Magnetization steps of spins 3/2 on a 10-site fragment of the honeycomb lattice

All 10 sites have spin s = 3/2. H = Σ J Sᵢ·Sⱼ over 9 bonds:
J = 1 on 1–2, 2–3, 3–6, 4–5, 4–7, 6–7, 6–8, 8–9, 9–10
Bound the lowest energy E(S) of each total spin. With M the total Sᶻ, which M are provably the ground state's in H − hM?

Bounds on E(S) are rounded outwards (lower ones down, upper ones up), and the largest ε is rounded up. Gaps, steps and percentages come from the printed numbers.

The polarized state has E(15) = 9×2.25 = 20.25. A magnon Σ uᵢS⁻ᵢ lowers this by ε if εuᵢ = Σⱼ J sⱼ(uᵢ − uⱼ). Here Σⱼ J sⱼ is 1.5 on {1,5,10}, 3 on {2,3,4,7,8,9} and 4.5 on {6}, which leads to ε(ε³ − (15/2)ε² + (27/2)ε − 27/8)²(ε³ − 12ε² + (81/2)ε − 135/4) = 0. The largest ε is the top root of ε³ − 12ε² + (81/2)ε − 135/4, just under 6.7218. With each spin split into 2s spins 1/2, magnons are bosons whose hard cores and SᶻSᶻ repulsion (J > 0) only raise the energy, so E(15 − k) ≥ 20.25 − 6.7218k, and ε is the saturation field.

For S = 6, split H − (30/13)M into solvable pieces, whose minima add up to a lower bound. S(A) sums the spins on the sites A, and a ⊗ b → c gives the sizes of two spins and of their sum. M′ is a piece's own M:
  (5/13) S₁·S₂ − (10/13)M′ is least at 3/2 ⊗ 3/2 → 1: (5/13)×(−11/4) − (10/13)×1 = −95/52; likewise S₄·S₅ and S₉·S₁₀
  (5/13) S₃·S₆ − (10/13)M′ is least at 3/2 ⊗ 3/2 → 1: (5/13)×(−11/4) − (10/13)×1 = −95/52; likewise S₆·S₇ and S₆·S₈
  (8/13) S₂·S(1,3) − (20/13)M′ is least at 3/2 ⊗ 3 → 3/2: (8/13)×(−6) − (20/13)×(3/2) = −6; likewise S₄·S(5,7) and S₉·S(8,10)
  (5/13) S₃·S(2,6) is least at 3/2 ⊗ 3 → 3/2: (5/13)×(−6) = −30/13; likewise S₇·S(4,6) and S₈·S(6,9)
  (3/13) S₆·S(3,7,8) is least at 3/2 ⊗ 9/2 → 3: (3/13)×(−33/4) = −99/52
Bonds in several pieces get their full J: 8/13 + 5/13 = 1 on 1–2, 2–3; 2×5/13 + 3/13 = 1 on 3–6 (and bonds equivalent by symmetry). The pieces' fields total 20/13 + 10/13 = 30/13 on 1…5, 7, 8, 9, 10; 3×10/13 = 30/13 on 6. The sum is −3×95/52 − 3×95/52 − 3×6 − 3×30/13 − 99/52 = −1965/52, so at M = S, E(S) ≥ −1965/52 + (30/13)S.

A moment bound minimizes ⟨H⟩ requiring only ⟨O†O⟩ ≥ 0 for spin polynomials O of a given degree (at degree 3, scalars and vectors on connected sites), and that S² acts as S(S+1) in the moments used. From degree 2 it also uses two facts about a sector's lowest state: ⟨[H, Sᵢ·Sⱼ×Sₖ]⟩ = 0, and ⟨[O, [H, O]]⟩ ≥ 0 for O = Σ c Sᵢ·Sⱼ. At S = 6 the sizes are 12 (<0.1 s), 216 (0.2 s) and 367 (0.3 s) moments. Certified bounds on E(S), with the pieces retuned for each S:
S | multiplets | magnons ≥ | pieces ≥ | degree 1 ≥ | degree 2 ≥ | degree 3 ≥ | trial ≤
14 | 9 | 13.528 | 13.050 | 0.782 | 13.449 | 13.528 | 13.529
13 | 45 | 6.806 | 6.535 | −4.325 | 7.523 | 7.705 | 7.730
12 | 165 | 0.084 | 0.535 | −9.010 | 2.292 | 2.573 | 2.646
11 | 485 | −6.638 | −5.250 | −13.294 | −2.412 | −2.083 | −1.976
10 | 1197 | −13.359 | −9.900 | −17.191 | −6.670 | −6.324 | −6.201
9 | 2553 | −20.081 | −14.550 | −20.712 | −10.520 | −10.174 | −10.028
8 | 4785 | −26.803 | −18.750 | −23.864 | −13.979 | −13.645 | −13.480
7 | 7965 | −33.525 | −21.478 | −26.653 | −17.058 | −16.746 | −16.577
6 | 11,845 | −40.247 | −23.943 | −29.085 | −19.763 | −19.483 | −19.310
5 | 15,753 | −46.968 | −26.250 | −31.162 | −22.093 | −21.860 | −21.682
4 | 18,657 | −53.690 | −26.250 | −32.889 | −24.043 | −23.872 | −23.729
3 | 19,425 | −60.412 | −26.250 | −33.393 | −25.533 | −25.467 | −25.450
2 | 17,225 | −67.134 | −26.250 | −32.460 | −25.011 | −24.906 | −24.807
1 | 11,925 | −73.856 | −26.250 | −31.430 | −24.424 | −24.279 | −24.078
0 | 4269 | −80.577 | −26.250 | −29.868 | −23.777 | −23.591 | −23.344

Relative to the spectrum's width, about 20.25 + 25.45 = 45.7, the worst gaps to the trial energies are 125% for magnons (at S = 0), 12% for pieces (at S = 8), 28% for degree 1 (at S = 14), 1.1% for degree 2 (at S = 8) and 0.54% for degree 3 (at S = 0).

M = S is lowest wherever its trial energy − hS is below the lower bound − hS′ of every other spin S′. That proves these steps below saturation:
  M = 3 between h = 0 and −23.872 + 25.45 = 1.578
  M = 4 between h = −23.729 + 25.467 = 1.738 and −21.86 + 23.729 = 1.869
  M = 5 between h = −21.682 + 23.872 = 2.19 and −19.483 + 21.682 = 2.199
  M = 6 between h = −19.31 + 21.86 = 2.55 and −16.746 + 19.31 = 2.564
  M = 7 between h = −16.577 + 19.483 = 2.906 and −13.645 + 16.577 = 2.932
  M = 8 between h = −13.48 + 16.746 = 3.266 and −10.174 + 13.48 = 3.306
  M = 9 between h = −10.028 + 13.645 = 3.617 and −6.324 + 10.028 = 3.704
  M = 10 between h = −6.201 + 10.174 = 3.973 and −2.083 + 6.201 = 4.118
  M = 11 between h = −1.976 + 6.324 = 4.348 and 2.573 + 1.976 = 4.549
  M = 12 between h = 2.646 + 2.083 = 4.729 and 7.705 − 2.646 = 5.059
  M = 13 between h = 7.73 − 2.573 = 5.157 and 13.528 − 7.73 = 5.798
  M = 14 between h = 13.529 − 7.705 = 5.824 and 20.25 − 13.529 = 6.721
The widest of these, at 1/5 of the full M, spans 23% of the saturation field. With the upper and lower bounds swapped, the same test shows that S = 0, 1 and 2 are never lowest at any h ≥ 0. The graph is bipartite, so Lieb–Mattis gives S = 3 at h = 0 without any numerics.